Delsarte–Yudin bounds for 50 pure states on ℂP⁴ with the Gaussian core exp(−2.5r²)

N = 50 pure states of a system with 5 levels act as classical particles. Unit vectors x and y have the distance r = √(1 − |⟨x,y⟩|²). The energy E sums exp(−2.5r²) over all 1225 pairs, and E₀ is its minimum.

Bounds are rounded outwards (lower ones down, upper ones up). Gaps come from the printed bounds.

With t = |⟨x,y⟩|², a pair has f(t) = exp(2.5t − 2.5). The zonal polynomials of ℂP⁴ are P₁ = (5t − 1)/4, P₂ = (21t² − 12t + 1)/10, P₃ = (84t³ − 84t² + 21t − 1)/20, P₄ = (330t⁴ − 480t³ + 216t² − 32t + 1)/35, … By the addition theorem, each structure factor S_k = 1 + (1/25) Σ_pairs P_k(t) is a sum of squares. For h = Σ c_k P_k,
E = 1250 c₀ − 25 h(1) + Σ_pairs (f − h) + 25 Σ_(k≥1) c_k S_k,
so E₀ ≥ 1250 c₀ − 25 h(1) if h ≤ f and c₁, c₂, … ≥ 0.

Where should h touch f? The uniform moments are ⟨t^j⟩ = 1/5, 1/15, 1/35, … If S₁ to S_m vanished, a particle's 49 partners would have Σ t^j = 50⟨t^j⟩ − 1 = 9, 7/3, 3/7, … up to j = m. Rule m, the Gauss or Radau quadrature for these sums, puts w partners at each root t of a polynomial. As f's derivatives are nonnegative, its Hermite interpolant there is an h ≤ f. Each has c_k ≥ 0, and proves E₀ ≥ 25 Σ w f. The last column is the rule's own 1 + Σ w P_(m+1)(t), which no real configuration can make negative. All entries are calculated from the unrounded t and w.
m | polynomial | t (w) | f(t) | lower bound | S_(m+1)
1 | 49t − 9 | 0.184 (49) | 0.1299 | 159.15 | −1.4
2 | t(27t − 7) | 0 (14.29), 7/27 (34.71) | 0.08208, 0.1569 | 165.523 | 0.74
At m = 3, 21t² − 1 has a root outside (0, 1). Rule 2 has S₄ = 1.8, S₅ = 0.43, S₆ = 1.2, S₇ = 0.98, S₈ = 1.0, and nothing negative up to k = 14, so by duality those degrees add nothing.

For an explicit h of degree 2, round the nodes to 0, 0.25, 0.25 (doubled where h is tangent). Calculated unrounded and shown to 6 decimals, f's divided differences are
order 0: 0.082085, 0.153355, 0.153355
order 1: 0.28508, 0.383387
order 2: 0.39323
h = 0.082085 + 0.28508t + 0.39323t(t − 0.25)
= 0.082085 + 0.186772t + 0.39323t²
= 0.145655 + 0.32918 P₁ + 0.187252 P₂.
Here f − h = t(t − 0.25)² f⁽³⁾(ξ)/6 ≥ 0, h(1) = 0.66209 and E₀ ≥ 165.51.

The best of 1000 numerical descents has, numerically, 33 kinds of site, with t from 0 to 0.397. Its verified energy gives 165.523 ≤ E₀ ≤ 165.839. Random positions average 182.46, so the correlation energy (the amount that the upper bound saves) is 16.62. Relative to the correlation energy, the gap is 40% at degree 1 and 1.9% at 2.

Of the remaining gap of 0.316, Σ (f − h) supplies 89.7% (all shares are uncertified, and from unrounded values). Here the trial's pairs are assigned to the relaxed optimum's nearest shell in t:
r | partners, relaxed | partners, trial | share of gap
0.861 | 34.7 | 33.6 | 57.6%
1.000 | 14.3 | 15.4 | 32.1%
The S_k supply 10.3%. Forbidding P_k at degree 2 adds the last column to the relative gap. A 0 means zero within the solvers' tolerance.
k | c_k | relaxed S_k | trial S_k | share of gap | loss
1 | 0.331 | 0 | 4.7×10⁻⁵ | 0.1% | 391%
2 | 0.190 | 0 | 0.0067 | 10.2% | 38%

No slack term can exceed the gap, so a ground state has every r ≥ 0.08 (by interval bounds on the last f − h; the trial's least is 0.777) and S₁ ≤ 0.316/(25c₁) ≤ 0.039.